# A lower bound from separate bonds, with squares for the couplings between them: one N–H σ bond and one N–N σ bond of the molecule C=NNN

The molecule CH₅N₃ (SMILES C=NNN, with its heavy atoms numbered from the left). Bond lengths in Å: N2–N3 1.33; N3–H7 1.01. We keep 4 electrons in 4 atom-centred combinations of RHF/6-31G orbitals, and freeze the other 28. They are 1 = sp(N3→H7), 2 = s(H7), 3 = sp(N2→N3), 4 = sp(N3→N2). Only the Coulomb integrals (pp|qq) and the larger exchange integrals (pq|pq) are kept, and the mean field of the others is included in h.

H = Σ h_pq E_pq + ½ Σ (pq|rs) (E_pq E_rs − δ_qr E_ps), where E_pq = a†_p↑ a_q↑ + a†_p↓ a_q↓. It is defined by these rounded integrals, in units of 10 millihartree, with h_pq = h_qp and (pq|rs) = (qp|rs) = (rs|pq). Any others are zero.
h11 = −248, h22 = −158, h33 = −194, h44 = −242, h12 = −44, h13 = −9, h14 = −12, h23 = −8, h24 = −4, h34 = −57
(11|11) = 97, (11|22) = 53, (11|33) = 42, (11|44) = 75, (22|22) = 79, (22|33) = 28, (22|44) = 40, (33|33) = 94, (33|44) = 56, (44|44) = 95
(14|14) = 7

Proved bounds are rounded outwards, the gaps between them come from the printed numbers, and a number after “at most” is rounded up. Means, estimates and other approximate numbers below are rounded one at a time, so a list of them can miss its exact total in the last digit, and one that shows as zero may just be small. The bounds and gains that are used to compare choices come from unrounded coefficients, so a proof with rounded ones can differ from them. Choices that are combined are tuned again together, so their gains do not simply add.

The aim is to bound the lowest energy E of 4 electrons from below, while solving nothing larger than two orbitals. Write E12 for E_pq with p = 1 and q = 2, n1 = E11, T12 = E12 + E21, d1 = n1 (n1 − 1)/2 for double occupation, and |X|² = X†X.

An exchange integral K = (pq|pq) contributes −½ K n_p n_q − 2K S_p·S_q + K P_pq to H, where S_p is the spin in orbital p and P_pq = (E_pq² + E_qp²)/2 moves a pair. Between fragments, count its first term as part of the Coulomb repulsion.

## Choosing the fragments

Keep together pairs of orbitals that form bonds in the Hartree–Fock state, and give each fragment the number of electrons that it has there, rounded:
A: orbitals 1 and 2, joined by h12 = −44, with two electrons
B: orbitals 3 and 4, joined by h34 = −57, with two electrons
Solving each bond in the mean field of the rest gives occupations near m = (1.3, 0.7, 1, 1). The potential that these put on each orbital from the other fragments is (113.5, 68, 74.2, 120.95). Measure each fragment's excess of electrons Q, and each bond's dipole D, from them:
QA = n1 + n2 − 2, QB = n3 + n4 − 2
DA = (n1 − n2)/2 − 0.3, DB = (n3 − n4)/2

Then, with the mean field's double counting as the constant,
H = −195.15 + HA + HB + W − 9 T13 − 12 T14 − 8 T23 − 4 T24 − 14 S1·S4 + 7 P14
HA = −134.5 n1 − 90 n2 + 97 d1 + 79 d2 + 53 n1 n2 − 44 T12
HB = −119.8 n3 − 121.05 n4 + 94 d3 + 95 d4 + 56 n3 n4 − 57 T34
W = 45.375 QA QB − 20.75 QA DB + 22.75 QB DA − 17.5 DA DB

## A trial state

Each bond's lowest singlet comes from a 3 × 3 matrix. With the electrons created in the order of their orbitals, up before down, the fragments' states are close to
φA = 50|20⟩ + 43|↑↓⟩ − 43|↓↑⟩ + 26|02⟩, with ⟨HA⟩ ≈ −248.42 and ⟨DA²⟩ ≈ 0.39
φB = 42|20⟩ + 50|↑↓⟩ − 50|↓↑⟩ + 43|02⟩, with ⟨HB⟩ ≈ −281.21 and ⟨DB²⟩ ≈ 0.42
From the unrounded means, their product Φ has an energy of about −724.79. Mixing in a little of what the couplings do to it, in amounts that are tuned numerically with the whole of H, gives
ψ = (1 + 0.07 DA DB + 0.03 E13 + 0.04 E14 + 0.02 E23 + 0.02 E31 + 0.02 E32 + 0.02 E41 + 0.02 E42) Φ
and summing exactly over its determinants shows that E ≤ −725.10.

## A first bound

Each T lies between −2 and 2, so the hops between fragments contribute at least −66. Each P_pq − 2 S_p·S_q is at least −1, as its two parts act on different occupations, so the exchange contributes at least −7. W has only cross terms, and since 2xy ≥ −x² − y², it becomes a sum of squares once enough of each Q² and D² is added. What is added is subtracted from that fragment's Hamiltonian. The amounts are tuned numerically. A Q² costs nothing so long as the fragment still prefers its own number of electrons, but a D² costs its mean value, so the tuning keeps those small.

Completing squares exactly, with the last Q eliminated, confirms that
W + 54.6 QA² + 62.1 QB² + 12.5 DA² + 11.7 DB² ≥ 0.
Subtract from each fragment's Hamiltonian all the terms that were added for it to complete squares, and also μQ, with μ = −16, which changes nothing as the Q add up to zero. Its lowest levels with each number of electrons, rounded down, are then these.

| fragment | 0 | 1 | 2 | 3 | 4 |
| --- | --- | --- | --- | --- | --- |
| A | −251.53 | −234.84 | −253.49 | −230.62 | −248.53 |
| B | −280.40 | −258.46 | −286.24 | −260.81 | −285.10 |

Adding the lowest of each gives E ≥ −195.15 − 66 − 7 − 253.49 − 286.24 = −807.88.

The lower bound is at most 82.78 below the upper bound. Evaluating each nonnegative part in ψ shows where that slack lies.

| part | slack |
| --- | --- |
| the bound on the hops | 65.80 |
| the bound on the exchange | 7.00 |
| the quadratic form | 9.47 |
| fragment A, above its lowest level | 0.26 |
| fragment B, above its lowest level | 0.25 |

## What to improve

The couplings lower the energy from Φ to ψ by only about 0.31, as they act at second order, while this bound pays for them at first order. The cure is to use squares whose large part gives zero on Φ.

For the hops, it may help to use each bond's bonding and antibonding orbitals, which are nearly full and nearly empty unless the bond is stretched. Name them after the bond, with a star for antibonding. Before normalizing, simple ones are
A = (4, 3) and A* = (3, −4) on orbitals 1 and 2, with ⟨nA*⟩ ≈ 0.01 in φA
B = (1, 1) and B* = (1, −1) on orbitals 3 and 4, with ⟨nB*⟩ ≈ 0.01 in φB
Between the normalized orbitals, the hops are
−(120/√50) T(A, B) − (15/√50) T(A*, B) + (25/√50) T(A*, B*)

With the best coefficients, better squares would gain this much (computed, not proved).

| better squares for | gain |
| --- | --- |
| the hops as they stand | 26.84 |
| the hops in terms of bonding and antibonding orbitals | 64.37 |
| the exchange | 5.67 |
| the dipoles | 9.48 |

Combined with the exchange and the dipoles, the two ways of treating the hops would gain about 47.10 and 80.31 in all, when tuned together. Treat the hops in terms of bonding and antibonding orbitals, the exchange and the dipoles.

Besides rounding, two things can make a proof fall short: its tuning leaves safety margins, and it doesn't split a coupling between two fragments if either unrounded part would be under a fifth of it.

## Squares for the hops that Pauli's principle blocks

A hop τ T between two nearly full orbitals p and q can hardly act. Summing over spin, |α a_p† − τ a_q†|²/α = τ T_pq + α (2 − n_p) + (τ²/α)(2 − n_q), in which both new terms nearly vanish on Φ. Between two nearly empty orbitals, use |α a_p + τ a_q|²/α in the same way. With α tuned, and rounding up,
−(120/√50) T(A, B) + 18.4(2 − nA) + 15.66(2 − nB) ≥ 0
(25/√50) T(A*, B*) + 3.64 nA* + 3.44 nB* ≥ 0

## Squares for the charge transfer

Let [Q > 0] and [Q < 0] project on too many and too few electrons in the fragment of orbital p. Removing an electron from p either starts from Q > 0 or ends at Q < 0, so, summing over spin,
|α a_p [Q > 0] + τ a_q|²/α + |α′ a_p† [Q < 0] − τ a_q†|²/α′ = τ T_pq + α n_p [Q > 0] + (τ²/α) n_q + α′ (2 − n_p) [Q < 0] + (τ²/α′)(2 − n_q).
The terms with α and α′ act only on ionized fragments, whose levels have room to come down. A hop's coefficient can be split into a part τ for each of its ends, to use the room in both fragments. With tuned values, and rounding up,
−(11/√50) T(A*, B) + 31 nA* [QA > 0] + 0.08 nB + 7.1(2 − nA*) [QA < 0] + 0.35(2 − nB) ≥ 0
−(4/√50) T(A*, B) + 1.7 nB [QB > 0] + 0.19 nA* + 10(2 − nB) [QB < 0] + 0.04(2 − nA*) ≥ 0

## Squares for the exchange

The spin S_p of one orbital in a bond turns the bond's singlet into its triplet. So does the anti-Hermitian spin current S_pq − S_qp, where S_pq = ½ a_p† σ a_q with σ the Pauli matrices. A combination Y of the two annihilates the singlet if, apart from its sign, the current's coefficient is the covalent amplitude divided by the sum of the ionic ones. Rounding that gives
Y4 = S4 + 0.59(S34 − S43)

For a spin S_r in another fragment, summing over components, |α Y_p + ½ τ S_r|²/α = τ S_p·S_r + α |Y_p|² + (τ²/4α) S_r², and α can grow until an excited level of p's fragment comes down to its ground state. With tuned values, and rounding up,
−14 S1·S4 + 46|Y4|² + 1.07 S1² ≥ 0

Removing a pair from orbital p, with b_p = a_p↓ a_p↑, either starts from Q > 0 in its fragment or ends at Q < −1. With brackets for the projectors on these, and e_p = 1 − n_p + d_p for an empty orbital, the squares |α b_p [Q > 0] + τ b_q|²/α + |α′ b_p† [Q < −1] + τ b_q†|²/α′ give, after rounding up,
2 P14 + 14 d1 [QA > 0] + 0.29 d4 + 24 e1 [QA < −1] + 0.17 e4 ≥ 0
5 P14 + 59 d4 [QB > 0] + 0.43 d1 + 46 e4 [QB < −1] + 0.55 e1 ≥ 0

## Squares for the dispersion

Give half of each product of two dipoles to each of its bonds. The terms of W with a dipole are then Σ D V, where the fields are
VA = 22.75 QB − 8.75 DB
VB = −20.75 QA − 8.75 DA
D doesn't vanish on a bond's state φ, but the anti-Hermitian current E_pq − E_qp excites φ in nearly the same way. So R = D + y (E_pq − E_qp) nearly annihilates it, when y minimizes the length of Rφ:
RA = DA − 0.41(E12 − E21), with ⟨|RA|²⟩ ≈ 0.003 in φA
RB = DB − 0.42(E34 − E43), with ⟨|RB|²⟩ ≈ 0.000 in φB
The current drops out of the cross term of the square w |R + V/2w|² = w |R|² + D V + V²/4w, because it commutes with V. That replaces D V by −V²/4w, a polarization energy, and subtracts w |R|² from the bond's Hamiltonian. So w can grow until that brings one of the bond's other levels down to φ. Tuning all the coefficients together gives w = 29.4 for A and w = 40.7 for B. What is left of W is its terms with two Q, which we call W′.

## The improved bound

Completing squares exactly, with the last Q eliminated, confirms that
W′ − VA²/117.6 − VB²/162.8 + 33.4 QA² + 36.3 QB² + 0.7 DA² + DB² ≥ 0.
Subtract from each fragment's Hamiltonian all the terms that were added for it to complete squares, and also μQ, with μ = −18, which changes nothing as the Q add up to zero. Its lowest levels with each number of electrons, rounded down, are then these.

| fragment | 0 | 1 | 2 | 3 | 4 |
| --- | --- | --- | --- | --- | --- |
| A | −247.94 | −246.87 | −250.15 | −249.76 | −245.40 |
| B | −279.39 | −280.90 | −282.32 | −281.90 | −247.63 |

Adding the lowest of each gives E ≥ −195.15 − 250.15 − 282.32 = −727.62.

The lower bound is at most 2.52 below the upper bound. Evaluating each nonnegative part in ψ shows where that slack lies.

| part | slack |
| --- | --- |
| the squares for T(A, B) | 0.44 |
| the squares for T(A*, B) | 0.12 |
| the squares for T(A*, B*) | 0.10 |
| the squares for S1·S4 | 0.44 |
| the squares for P14 | 0.32 |
| the square with RA | 0.20 |
| the square with RB | 0.05 |
| the quadratic form | 0.25 |
| fragment A, above its lowest level | 0.38 |
| fragment B, above its lowest level | 0.22 |

## Result

So −727.62 ≤ E ≤ −725.10 is proved for this Hamiltonian. The window is 2.52 wide (about 25 millihartree). Diagonalizing in floating point gives E ≈ −725.21, which isn't part of the proof.

# The same method for one N–H σ bond and one N–N σ bond of the molecule C=NNN with its N2–N3 bond stretched to 1.85 Å

The molecule CH₅N₃ (SMILES C=NNN, with its heavy atoms numbered from the left), with its N2–N3 bond stretched from 1.33 to 1.85 Å. Bond lengths in Å: N3–H7 1.01. We keep 4 electrons in 4 atom-centred combinations of RHF/6-31G orbitals, and freeze the other 28. They are 1 = sp(N3→H7), 2 = s(H7), 3 = sp(N2→N3), 4 = sp(N3→N2). Only the Coulomb integrals (pp|qq) and the larger exchange integrals (pq|pq) are kept, and the mean field of the others is included in h.

H = Σ h_pq E_pq + ½ Σ (pq|rs) (E_pq E_rs − δ_qr E_ps), where E_pq = a†_p↑ a_q↑ + a†_p↓ a_q↓. It is defined by these rounded integrals, in units of 10 millihartree, with h_pq = h_qp and (pq|rs) = (qp|rs) = (rs|pq). Any others are zero.
h11 = −236, h22 = −152, h33 = −146, h44 = −203, h12 = −45, h13 = −6, h14 = −12, h23 = −4, h24 = 5, h34 = −21
(11|11) = 97, (11|22) = 53, (11|33) = 31, (11|44) = 69, (22|22) = 79, (22|33) = 23, (22|44) = 38, (33|33) = 75, (33|44) = 38, (44|44) = 77
(14|14) = 7

The aim is to bound the lowest energy E of 4 electrons from below, while solving nothing larger than two orbitals.

## Choosing the fragments

Keep together pairs of orbitals that form bonds in the Hartree–Fock state, and give each fragment the number of electrons that it has there, rounded:
A: orbitals 1 and 2, joined by h12 = −45, with two electrons
B: orbitals 3 and 4, joined by h34 = −21, with two electrons
Solving each bond in the mean field of the rest gives occupations near m = (1.3, 0.7, 1, 1). The potential that these put on each orbital from the other fragments is (96.5, 61, 56.4, 111.75). Measure each fragment's excess of electrons Q, and each bond's dipole D, from them:
QA = n1 + n2 − 2, QB = n3 + n4 − 2
DA = (n1 − n2)/2 − 0.3, DB = (n3 − n4)/2

Then, with the mean field's double counting as the constant,
H = −168.15 + HA + HB + W − 6 T13 − 12 T14 − 4 T23 + 5 T24 − 14 S1·S4 + 7 P14
HA = −139.5 n1 − 91 n2 + 97 d1 + 79 d2 + 53 n1 n2 − 45 T12
HB = −89.6 n3 − 91.25 n4 + 75 d3 + 77 d4 + 38 n3 n4 − 21 T34
W = 39.375 QA QB − 24.75 QA DB + 17.75 QB DA − 19.5 DA DB

## A trial state

Each bond's lowest singlet comes from a 3 × 3 matrix. With the electrons created in the order of their orbitals, up before down, the fragments' states are close to
φA = 50|20⟩ + 42|↑↓⟩ − 42|↓↑⟩ + 24|02⟩, with ⟨HA⟩ ≈ −257.42 and ⟨DA²⟩ ≈ 0.38
φB = 32|20⟩ + 50|↑↓⟩ − 50|↓↑⟩ + 33|02⟩, with ⟨HB⟩ ≈ −169.95 and ⟨DB²⟩ ≈ 0.30
From the unrounded means, their product Φ has an energy of about −595.52. Mixing in a little of what the couplings do to it, in amounts that are tuned numerically with the whole of H, gives
ψ = (1 + 0.1 DA DB + 0.04 E13 + 0.12 E14 + 0.02 E23 − 0.07 E24 + 0.03 E31 + 0.03 E32 + 0.03 E41) Φ
and summing exactly over its determinants shows that E ≤ −597.42.

## A first bound

Each T lies between −2 and 2, so the hops between fragments contribute at least −54. Each P_pq − 2 S_p·S_q is at least −1, as its two parts act on different occupations, so the exchange contributes at least −7.

Completing squares exactly, with the last Q eliminated, confirms that
W + 54.9 QA² + 35.3 QB² + 12.8 DA² + 15.7 DB² ≥ 0.
Subtract from each fragment's Hamiltonian all the terms that were added for it to complete squares, and also μQ, with μ = −16, which changes nothing as the Q add up to zero. Its lowest levels with each number of electrons, rounded down, are then these.

| fragment | 0 | 1 | 2 | 3 | 4 |
| --- | --- | --- | --- | --- | --- |
| A | −252.76 | −239.92 | −262.55 | −241.43 | −261.76 |
| B | −173.20 | −166.67 | −175.16 | −163.51 | −166.90 |

Adding the lowest of each gives E ≥ −168.15 − 54 − 7 − 262.55 − 175.16 = −666.86.

The lower bound is at most 69.44 below the upper bound.

| part | slack |
| --- | --- |
| the bound on the hops | 50.88 |
| the bound on the exchange | 7.02 |
| the quadratic form | 9.97 |
| fragment A, above its lowest level | 0.76 |
| fragment B, above its lowest level | 0.79 |
| rounding of the total and of the rows above | 0.02 |

## What to improve

The couplings lower the energy from Φ to ψ by only about 1.90, as they act at second order, while this bound pays for them at first order.

For the hops, it may help to use each bond's bonding and antibonding orbitals, which are nearly full and nearly empty unless the bond is stretched. Before normalizing, simple ones are
A = (4, 3) and A* = (3, −4) on orbitals 1 and 2, with ⟨nA*⟩ ≈ 0.01 in φA
B = (1, 1) and B* = (1, −1) on orbitals 3 and 4, with ⟨nB*⟩ ≈ 0.09 in φB
Between the normalized orbitals, the hops are
−(69/√50) T(A, B) − (3/√50) T(A, B*) − (58/√50) T(A*, B) + (54/√50) T(A*, B*)

With the best coefficients, better squares would gain this much (computed, not proved).

| better squares for | gain |
| --- | --- |
| the hops as they stand | 15.14 |
| the hops in terms of bonding and antibonding orbitals | 46.29 |
| the exchange | 5.33 |
| the dipoles | 9.69 |

Combined with the exchange and the dipoles, the two ways of treating the hops would gain about 32.99 and 61.34 in all, when tuned together. Treat the hops in terms of bonding and antibonding orbitals, the exchange and the dipoles.

## Squares for the hops that Pauli's principle blocks

With α tuned, and rounding up,
−(69/√50) T(A, B) + 17.7(2 − nA) + 5.38(2 − nB) ≥ 0
(54/√50) T(A*, B*) + 10.4 nA* + 5.61 nB* ≥ 0

## Squares for the charge transfer

With tuned values, and rounding up,
−(3/√50) T(A, B*) + 2.9 nB* [QB > 0] + 0.07 nA + 0.37(2 − nB*) [QB < 0] + 0.49(2 − nA) ≥ 0
−(41/√50) T(A*, B) + 23 nA* [QA > 0] + 1.47 nB + 12.1(2 − nA*) [QA < 0] + 2.78(2 − nB) ≥ 0
−(17/√50) T(A*, B) + 3.41 nB [QB > 0] + 1.7 nA* + 9.4(2 − nB) [QB < 0] + 0.62(2 − nA*) ≥ 0

## Squares for the exchange

The spin S_p of one orbital in a bond turns the bond's singlet into its triplet. So does the anti-Hermitian spin current S_pq − S_qp, where S_pq = ½ a_p† σ a_q with σ the Pauli matrices. A combination Y of the two annihilates the singlet if, apart from its sign, the current's coefficient is the covalent amplitude divided by the sum of the ionic ones. Rounding that gives
Y1 = S1 − 0.57(S12 − S21)

With tuned values, and rounding up,
−14 S1·S4 + 20.3|Y1|² + 2.42 S4² ≥ 0

Removing a pair from orbital p, with b_p = a_p↓ a_p↑, either starts from Q > 0 in its fragment or ends at Q < −1. With brackets for the projectors on these, and e_p = 1 − n_p + d_p for an empty orbital, the squares |α b_p [Q > 0] + τ b_q|²/α + |α′ b_p† [Q < −1] + τ b_q†|²/α′ give
7 P14 + 16.1 d1 [QA > 0] + 3.05 d4 + 67 e1 [QA < −1] + 0.74 e4 ≥ 0

## Squares for the dispersion

The terms of W with a dipole are then Σ D V, where the fields are
VA = 17.75 QB − 9.75 DB
VB = −24.75 QA − 9.75 DA
D doesn't vanish on a bond's state φ, but the anti-Hermitian current E_pq − E_qp excites φ in nearly the same way. So R = D + y (E_pq − E_qp) nearly annihilates it, when y minimizes the length of Rφ:
RA = DA − 0.4(E12 − E21), with ⟨|RA|²⟩ ≈ 0.003 in φA
RB = DB − 0.32(E34 − E43), with ⟨|RB|²⟩ ≈ 0.000 in φB
Tuning all the coefficients together gives w = 26 for A and w = 30.6 for B.

## The improved bound

Completing squares exactly, with the last Q eliminated, confirms that
W′ − VA²/104 − VB²/122.4 + 24.7 QA² + 27.9 QB² + 2.1 DA² + 2.4 DB² ≥ 0.
Subtract from each fragment's Hamiltonian all the terms that were added for it to complete squares, and also μQ, with μ = −14, which changes nothing as the Q add up to zero. Its lowest levels with each number of electrons, rounded down, are then these.

| fragment | 0 | 1 | 2 | 3 | 4 |
| --- | --- | --- | --- | --- | --- |
| A | −258.15 | −260.01 | −260.41 | −259.62 | −232.77 |
| B | −176.20 | −176.89 | −177.14 | −176.49 | −171.13 |

Adding the lowest of each gives E ≥ −168.15 − 260.41 − 177.14 = −605.7.

The lower bound is at most 8.28 below the upper bound.

| part | slack |
| --- | --- |
| the squares for T(A, B) | 0.79 |
| the squares for T(A, B*) | 0.14 |
| the squares for T(A*, B) | 2.03 |
| the squares for T(A*, B*) | 0.72 |
| the squares for S1·S4 | 1.32 |
| the squares for P14 | 0.78 |
| the square with RA | 0.27 |
| the square with RB | 0.18 |
| the quadratic form | 1.03 |
| fragment A, above its lowest level | 0.36 |
| fragment B, above its lowest level | 0.65 |
| rounding of the total and of the rows above | 0.01 |

## Result

So −605.70 ≤ E ≤ −597.42 is proved for this Hamiltonian. The window is 8.28 wide (about 83 millihartree). Diagonalizing in floating point gives E ≈ −597.61, which isn't part of the proof.

# The same method for one N–H σ bond and one N–N σ bond of the molecule C=NNN with its N2–N3 bond stretched to 3.30 Å

The molecule CH₅N₃ (SMILES C=NNN, with its heavy atoms numbered from the left), with its N2–N3 bond stretched from 1.33 to 3.30 Å. Bond lengths in Å: N3–H7 1.01. We keep 4 electrons in 4 atom-centred combinations of RHF/6-31G orbitals, and freeze the other 28. They are 1 = sp(N3→H7), 2 = s(H7), 3 = p(N2→N3), 4 = p(N3→N2). Only the Coulomb integrals (pp|qq) and the larger exchange integrals (pq|pq) are kept, and the mean field of the others is included in h.

H = Σ h_pq E_pq + ½ Σ (pq|rs) (E_pq E_rs − δ_qr E_ps), where E_pq = a†_p↑ a_q↑ + a†_p↓ a_q↓. It is defined by these rounded integrals, in units of 10 millihartree, with h_pq = h_qp and (pq|rs) = (qp|rs) = (rs|pq). Any others are zero.
h11 = −217, h22 = −145, h33 = −93, h44 = −168, h12 = −45, h14 = −5, h24 = 9, h34 = −6
(11|11) = 96, (11|22) = 52, (11|33) = 17, (11|44) = 65, (22|22) = 79, (22|33) = 15, (22|44) = 38, (33|33) = 61, (33|44) = 19, (44|44) = 62
(14|14) = 7

The aim is to bound the lowest energy E of 4 electrons from below, while solving nothing larger than two orbitals.

## Choosing the fragments

Keep together pairs of orbitals that form bonds in the Hartree–Fock state, and give each fragment the number of electrons that it has there, rounded:
A: orbitals 1 and 2, joined by h12 = −45, with two electrons
B: orbitals 3 and 4, joined by h34 = −6, with two electrons
Solving each bond in the mean field of the rest gives occupations near m = (1.3, 0.7, 1, 1). The potential that these put on each orbital from the other fragments is (78.5, 53, 32.6, 106.55). Measure each fragment's excess of electrons Q, and each bond's dipole D, from them:
QA = n1 + n2 − 2, QB = n3 + n4 − 2
DA = (n1 − n2)/2 − 0.3, DB = (n3 − n4)/2

Then, with the mean field's double counting as the constant,
H = −139.15 + HA + HB + W − 5 T14 + 9 T24 − 14 S1·S4 + 7 P14
HA = −138.5 n1 − 92 n2 + 96 d1 + 79 d2 + 52 n1 n2 − 45 T12
HB = −60.4 n3 − 61.45 n4 + 61 d3 + 62 d4 + 19 n3 n4 − 6 T34
W = 32.875 QA QB − 33.75 QA DB + 12.75 QB DA − 21.5 DA DB

## A trial state

Each bond's lowest singlet comes from a 3 × 3 matrix. With the electrons created in the order of their orbitals, up before down, the fragments' states are close to
φA = 50|20⟩ + 43|↑↓⟩ − 43|↓↑⟩ + 25|02⟩, with ⟨HA⟩ ≈ −257.76 and ⟨DA²⟩ ≈ 0.38
φB = 13|20⟩ + 50|↑↓⟩ − 50|↓↑⟩ + 13|02⟩, with ⟨HB⟩ ≈ −106.00 and ⟨DB²⟩ ≈ 0.06
From the unrounded means, their product Φ has an energy of about −502.92. Mixing in a little of what the couplings do to it, in amounts that are tuned numerically with the whole of H, gives
ψ = (1 + 0.09 DA DB + 0.15 E14 − 0.11 E24 − 0.02 E41) Φ
and summing exactly over its determinants shows that E ≤ −504.85.

## A first bound

Each T lies between −2 and 2, so the hops between fragments contribute at least −28. Each P_pq − 2 S_p·S_q is at least −1, as its two parts act on different occupations, so the exchange contributes at least −7.

Completing squares exactly, with the last Q eliminated, confirms that
W + 52.7 QA² + 19.7 QB² + 10.8 DA² + 26 DB² ≥ 0.
Subtract from each fragment's Hamiltonian all the terms that were added for it to complete squares, and also μQ, with μ = −15, which changes nothing as the Q add up to zero. Its lowest levels with each number of electrons, rounded down, are then these.

| fragment | 0 | 1 | 2 | 3 | 4 |
| --- | --- | --- | --- | --- | --- |
| A | −241.78 | −235.88 | −262.09 | −242.08 | −259.78 |
| B | −108.80 | −108.15 | −109.17 | −100.48 | −93.50 |

Adding the lowest of each gives E ≥ −139.15 − 28 − 7 − 262.09 − 109.17 = −545.41.

The lower bound is at most 40.56 below the upper bound.

| part | slack |
| --- | --- |
| the bound on the hops | 24.47 |
| the bound on the exchange | 6.99 |
| the quadratic form | 6.65 |
| fragment A, above its lowest level | 0.83 |
| fragment B, above its lowest level | 1.62 |

## What to improve

The couplings lower the energy from Φ to ψ by only about 1.93, as they act at second order, while this bound pays for them at first order.

For the hops, it may help to use each bond's bonding and antibonding orbitals, which are nearly full and nearly empty unless the bond is stretched. Before normalizing, simple ones are
A = (4, 3) and A* = (3, −4) on orbitals 1 and 2, with ⟨nA*⟩ ≈ 0.02 in φA
B = (1, 1) and B* = (1, −1) on orbitals 3 and 4, with ⟨nB*⟩ ≈ 0.51 in φB
Between the normalized orbitals, the hops are
(7/√50) T(A, B) − (7/√50) T(A, B*) − (51/√50) T(A*, B) + (51/√50) T(A*, B*)

With the best coefficients, better squares would gain this much (computed, not proved).

| better squares for | gain |
| --- | --- |
| the hops as they stand | 11.68 |
| the hops in terms of bonding and antibonding orbitals | 19.56 |
| the exchange | 5.52 |
| the dipoles | 6.79 |

Combined with the exchange and the dipoles, the two ways of treating the hops would gain about 23.81 and 29.72 in all, when tuned together. Treat the hops in terms of bonding and antibonding orbitals, the exchange and the dipoles.

## Squares for the hops that Pauli's principle blocks

With α tuned, and rounding up,
(7/√50) T(A, B) + 2.7(2 − nA) + 0.37(2 − nB) ≥ 0
(51/√50) T(A*, B*) + 16.6 nA* + 3.14 nB* ≥ 0

Bond B doesn't fit that premise well: 2 − nB and nB* both have a mean of about 0.51 in Φ, so its terms don't nearly vanish, and its squares, though still valid, can leave more slack.

## Squares for the charge transfer

With tuned values, and rounding up,
−(7/√50) T(A, B*) + 3.1 nB* [QB > 0] + 0.32 nA + 0.76(2 − nB*) [QB < 0] + 1.3(2 − nA) ≥ 0
−(51/√50) T(A*, B) + 17.2 nA* [QA > 0] + 3.03 nB + 16.9(2 − nA*) [QA < 0] + 3.08(2 − nB) ≥ 0

## Squares for the exchange

The spin S_p of one orbital in a bond turns the bond's singlet into its triplet. So does the anti-Hermitian spin current S_pq − S_qp, where S_pq = ½ a_p† σ a_q with σ the Pauli matrices. A combination Y of the two annihilates the singlet if, apart from its sign, the current's coefficient is the covalent amplitude divided by the sum of the ionic ones. Rounding that gives
Y1 = S1 − 0.57(S12 − S21)

With tuned values, and rounding up,
−14 S1·S4 + 18.4|Y1|² + 2.67 S4² ≥ 0

Removing a pair from orbital p, with b_p = a_p↓ a_p↑, either starts from Q > 0 in its fragment or ends at Q < −1. With brackets for the projectors on these, and e_p = 1 − n_p + d_p for an empty orbital, the squares |α b_p [Q > 0] + τ b_q|²/α + |α′ b_p† [Q < −1] + τ b_q†|²/α′ give
7 P14 + 8.4 d1 [QA > 0] + 5.84 d4 + 61 e1 [QA < −1] + 0.81 e4 ≥ 0

## Squares for the dispersion

The terms of W with a dipole are then Σ D V, where the fields are
VA = 12.75 QB − 10.75 DB
VB = −33.75 QA − 10.75 DA
D doesn't vanish on a bond's state φ, but the anti-Hermitian current E_pq − E_qp excites φ in nearly the same way. So R = D + y (E_pq − E_qp) nearly annihilates it, when y minimizes the length of Rφ:
RA = DA − 0.4(E12 − E21), with ⟨|RA|²⟩ ≈ 0.003 in φA
RB = DB − 0.13(E34 − E43), with ⟨|RB|²⟩ ≈ 0.000 in φB
Tuning all the coefficients together gives w = 25.1 for A and w = 32.3 for B.

## The improved bound

Completing squares exactly, with the last Q eliminated, confirms that
W′ − VA²/100.4 − VB²/129.2 + 30 QA² + 17.4 QB² + 3.3 DA² + 3.9 DB² ≥ 0.
Subtract from each fragment's Hamiltonian all the terms that were added for it to complete squares, and also μQ, with μ = −16, which changes nothing as the Q add up to zero. Its lowest levels with each number of electrons, rounded down, are then these.

| fragment | 0 | 1 | 2 | 3 | 4 |
| --- | --- | --- | --- | --- | --- |
| A | −257.36 | −259.23 | −260.15 | −259.95 | −245.20 |
| B | −110.83 | −115.92 | −116.66 | −116.30 | −106.68 |

Adding the lowest of each gives E ≥ −139.15 − 260.15 − 116.66 = −515.96.

The lower bound is at most 11.11 below the upper bound.

| part | slack |
| --- | --- |
| the squares for T(A, B) | 0.23 |
| the squares for T(A, B*) | 0.67 |
| the squares for T(A*, B) | 4.03 |
| the squares for T(A*, B*) | 1.45 |
| the squares for S1·S4 | 1.88 |
| the squares for P14 | 0.38 |
| the square with RA | 0.29 |
| the square with RB | 0.32 |
| the quadratic form | 1.21 |
| fragment A, above its lowest level | 0.14 |
| fragment B, above its lowest level | 0.51 |

## Result

So −515.96 ≤ E ≤ −504.85 is proved for this Hamiltonian. The window is 11.11 wide (about 111 millihartree). Diagonalizing in floating point gives E ≈ −505.17, which isn't part of the proof.